Closed-form bounds for a C₂₃H₁₇ radical with four hexagons in the Hubbard model

The molecule is C₂₃H₁₇, with the SMILES [CH2]C(=Cc1cccc2cc3ccccc3cc12)c1ccccc1. Its 23 carbons, numbered in that order, have one π orbital each, and the 26 bonds are 1–2–…–17, 18–19–20–21–22–23, 2–18, 4–17, 8–17, 10–15 and 18–23. The Hamiltonian is H = −t Σ hᵢⱼ + U Σ nᵢ↑nᵢ↓, where hᵢⱼ = Σσ (c†ᵢσ cⱼσ + h.c.) hops along a bond. Here t = 1 and U = 2, so energies are in units of t.

We bracket E₀, the lowest energy of this finite lattice model with 23 π electrons, from the bond graph and its spectrum. Working figures are rounded, while bounds come from interval arithmetic.

Bounds are rounded outwards (lower ones down, upper ones up), and working figures to the nearest. Gaps and percentages come from the printed bounds.

The graph is bipartite, with the 12 atoms 1, 3, 5, 7, 9, 11, 13, 15, 17, 18, 20 and 22 on one sublattice and 11 on the other, so by Lieb's theorem the ground state has spin 1/2. Its adjacency matrix A has one zero eigenvalue, and the others are ±x, where y = x² solves y¹¹ − 26y¹⁰ + 289y⁹ − … − 232 = 0. So x = 2.45571, 2.22402, 2.04230, 1.67458, 1.41421 (twice), 1.10687, 1 (twice), 0.77117 and 0.47767. Dropping the repulsion gives E₀ ≥ −2Σx ≥ −31.162.

At half filling the repulsion equals Σ(nᵢ − 1)². Shared equally among each atom's bonds, it leaves 26 dimers, whose lowest states are singlets at w/2 − √(w²/4 + 4), with w the mean of 2/degree over the two ends.

degrees | bonds | w | energy ≥
1 and 3 | 1 | 4/3 | −1.4416
2 and 2 | 9 | 1 | −1.5616
2 and 3 | 12 | 5/6 | −1.6263
3 and 3 | 4 | 2/3 | −1.6943

These add up to −41.7888, worse than dropping the repulsion. Give each atom all of its repulsion and half of each hop. Its d neighbours act as one orbital with hopping √d/2, so that star's lowest energy is 0.5 − √(0.25 + d). With one of degree 1, 15 of degree 2 and seven of degree 3, E₀ ≥ −0.6181 − 15×1.0000 − 7×1.3028 = −24.7377.

Langer and Mattis's bound splits H − 11.5 by spin, into two copies of Tσ + 0.5Σsᵢ(nᵢσ − ½), where Tσ is one spin's hopping and sᵢ = 2nᵢ,−σ − 1 = ±1 is conserved. With s the diagonal matrix of those signs, each is at least −½tr√(A² + 0.25 − 0.5(As + sA)). Changing sign on one sublattice reverses only the last term, so by concavity it can be dropped:
E₀ ≥ 11.5 − tr√(A² + 0.25) ≈ 11.5 − 2(2.5061 + 2.2795 + 2.1026 + 1.7476 + 2×1.5000 + 1.2146 + 2×1.1180 + 0.9191 + 0.6915) − 0.5 = −22.3940, and the certified bound is E₀ ≥ −22.395.

For upper bounds, let the two spins fill the negative levels of −A with opposite staggered potentials ±Δ. At Δ = 0.2, with ω = √(x² + Δ²), each eigenvalue ±x contributes −x²/ω to the hopping energy and Δ/ω to the total staggered moment.

x | eigenvalues | ω | x²/ω | Δ/ω
2.45571 | 2 | 2.4638 | 2.4476 | 0.0812
2.22402 | 2 | 2.2330 | 2.2151 | 0.0896
2.04230 | 2 | 2.0521 | 2.0325 | 0.0975
1.67458 | 2 | 1.6865 | 1.6627 | 0.1186
1.41421 | 4 | 1.4283 | 1.4003 | 0.1400
1.10687 | 2 | 1.1248 | 1.0892 | 0.1778
1.00000 | 4 | 1.0198 | 0.9806 | 0.1961
0.77117 | 2 | 0.7967 | 0.7465 | 0.2510
0.47767 | 2 | 0.5179 | 0.4406 | 0.3862
0.00000 | 1 | 0.2000 | 0.0000 | 1.0000

The hopping energy is −30.7920, and the moment per atom is m = 0.20644. Each atom's double occupancy is (1 − mᵢ²)/4, and uneven moments only lower the total, so this spin-density wave's repulsion is at most 11.5(1 − m²) ≈ 11.0099, and E₀ ≤ −19.782. A self-consistent unrestricted determinant reaches −19.892, with |n↑ − n↓| = 0.61 (1), 0.46 (3), 0.31 (5, 7), 0.28 (9), 0.26 (2), 0.25 (16), 0.21 (4, 6), 0.17 (11), 0.16 (14), 0.15 (17), 0.14 (8, 12, 13), 0.11 (10, 15, 19, 23), 0.10 (21), 0.09 (18) and 0.07 (20, 22) on the atoms in brackets.

A product of singlets puts the six-electron ground state on the hexagons {4, 5, 6, 7, 8, 17}, {10, 11, 12, 13, 14, 15} and {18, 19, 20, 21, 22, 23} (at most −5.4094 each) and the two-electron one on 2–3 (1 − √5 = −1.2361), and leaves one electron on each of atoms 1, 9 and 16. The other seven bonds average to zero, so E₀ ≤ −17.464.

With the unrestricted determinant, −22.395 ≤ E₀ ≤ −19.892, a gap of 13% of that state's binding energy from separate atoms. Redoing the closed-form constructions at other U gives:

U | E₀ ≥ | ≤ spin-density wave | ≤ product of singlets | gap to the best of these
0.5 | −28.562 | −28.291 | −23.591 | 0.96%
1 | −26.252 | −25.429 | −21.364 | 3.2%
4 | −16.940 | −11.954 | −11.834 | 42%
8 | −10.964 | −6.353 | −6.616 | 66%
16 | −6.164 | −3.230 | −3.427 | 80%